Free energy of the spin-½ transverse-field Ising ferromagnet on the simple cubic lattice with two types of bond at T = 3

The infinite simple cubic lattice has sites A and B in each cell (x,y,z). With a bare letter meaning cell 0, the bonds of type 1 are the translates of A–A(0,0,1), A–B, A–B(−1,0,0) and B–B(0,1,0); those of type 2 are the translates of A–A(0,1,0) and B–B(0,0,1). Each site has Pauli matrices X, Y, Z, and H is the sum of −XᵢXⱼ over bonds of type 1, −(1/4) XᵢXⱼ over bonds of type 2 and −2 Zᵢ over sites. Bound f = −T ln tr e^(−H/T) per site.

Bounds are rounded outwards (lower ones down, upper ones up). Gaps and their scale Δ come from the printed numbers, and Δ is rounded up.

Cover the lattice with copies of a tile of N sites. The product of their Gibbs states gives Nf ≤ −T ln tr e^(−H_tile/T) + ⟨cut bonds⟩ (Gibbs–Bogoliubov). For a lower bound, put bonds related by H's symmetries in one class, and divide each coupling in the tile by the share of its class that the tiles keep. H is then the mean of that tiling's symmetric images, and as f is concave in H, Nf is at least the scaled tile's free energy.

The tile 1 = A, 2 = B has these levels.
even number of ↓: on ↑↑, ↓↓, [−4, −1; −1, 4] gives −√17, √17
odd number of ↓: on ↑↓, ↓↑, [0, −1; −1, 0] gives −1, 1
The trace is e^(1.37437) + e^(1/3) + e^(−1/3) + e^(−1.3744) ≈ 6.3177, and the cut bonds average zero, so f ≤ −2.7650. It lacks a class of bond, and so gives no lower bound.

The tile 1 = A(0,0,−1), 2 = B(0,0,−1), 3 = A, 4 = B, repeated by (1,0,0), (0,1,0) and (0,0,2), has these levels.
even number of ↓: the characteristic polynomial has the factor 4096E⁶ − 310016E⁴ + 1508144E² − 13689, and the levels are −8.394, −2.284, −3/4, −0.095, 0.095, 3/4, 2.284, 8.394
odd number of ↓: −5.992, −4.499, −3.634, −2.627, 2.627, 3.634, 4.499, 5.992
With them unrounded, the trace is e^(2.80) + e^(2.00) + e^(1.50) + e^(1.21) + e^(0.88) + … ≈ 41.826, so f ≤ −2.8001. Scaling 1–2, 3–4 by 2 and 1–3, 2–4 by 4 makes the trace e^(3.77) + e^(3.55) + e^(1.72) + 2e^(5/3) + e^(1) + … ≈ 102.38, so f ≥ −3.4716.

These are the bounds from the tiles found to keep the most squared coupling, with times that leave out that search.
N | bonds kept | f ≥ | f ≤ | time
2 | 1 of 6 | – | −2.7650 | <0.01 s
4 | 4 of 12 | −3.4716 | −2.8001 | <0.01 s
6 | 7 of 18 | −3.3765 | −2.8119 | 0.01 s
8 | 12 of 24 | −3.2662 | −2.8359 | 0.03 s
10 | 13 of 30 | −3.2757 | −2.8455 | 0.4 s

Now order the sites by z, then y, then x, then letter. Give each a shield, a few earlier sites, and let h be its bonds to earlier sites plus its field. By strong subadditivity, f is at least the mean over sites of ⟨h⟩ − T[S(site and shield) − S(shield)]. Each term alone is at least −T ln λmax(R), where R is e^(−h/T) traced over the site.
A has the earlier neighbours B(−1,0,0), A(0,−1,0), A(0,0,−1), and R has eigenvalues 2.469 (×4), 2.837 (×2), 3.094 (×2). Its shield then grows by B(0,−1,0), A(0,1,−1).
B has the earlier neighbours A, B(0,−1,0), B(0,0,−1), and R has eigenvalues 2.469 (×4), 2.837 (×2), 3.094 (×2). Its shield then grows by A(1,0,−1), A(1,−1,0).
So −(3/2) ln(3.094 × 3.094) gives f ≥ −3.39. The Markov entropy decomposition instead minimizes that mean over density matrices that agree wherever their images under H's symmetries overlap, with shields grown to k sites. Its gap to the best tiling's f ≤ −2.8455 is given relative to Δ = 1.01, the most that the best lower bound lets f lie below −T ln 2.
k | unknown averages | f ≥ | gap/Δ | time
3 | 65 | −3.2669 | 42% | 0.2 s
4 | 238 | −3.1263 | 28% | 0.7 s
5 | 1671 | −3.0851 | 24% | 20 s

These are some uncertified averages in the density matrices that attain those bounds, with a dash where none of them holds the sites.
average | k = 3 | k = 4 | k = 5
⟨XX⟩ on A, A(0,0,1) | 0.514 | 0.443 | 0.425
⟨XX⟩ on A, B | 0.514 | 0.468 | 0.445
⟨XX⟩ on A, A(0,1,0) | 0.506 | 0.423 | 0.353
⟨Z⟩ on A | 0.415 | 0.453 | 0.467
⟨XX⟩ on A, B(0,−1,0) | 0.829 | 0.459 | 0.415
⟨XX⟩ on B(−1,0,0), B(0,−1,0) | – | 0.797 | 0.540
⟨XX⟩ on A(0,−1,0), A(0,0,−1) | 0.830 | 0.785 | 0.399
⟨XX⟩ on A(0,0,−1), B(0,−1,0) | – | 0.483 | 0.649

For comparison, the high-temperature series −T ln 2 − (97/32)T⁻¹ + (11329/3072)T⁻³ is no bound. It is set beside the bounds on f here.
T | k = 4 ≥ | tiles ≤ | series
12 | −8.597 | −8.529 | −8.568
6 | −4.714 | −4.572 | −4.647
3 | −3.127 | −2.845 | −2.953
3/2 | −2.735 | −2.276 | −1.968
3/4 | −2.707 | −2.163 | 4.180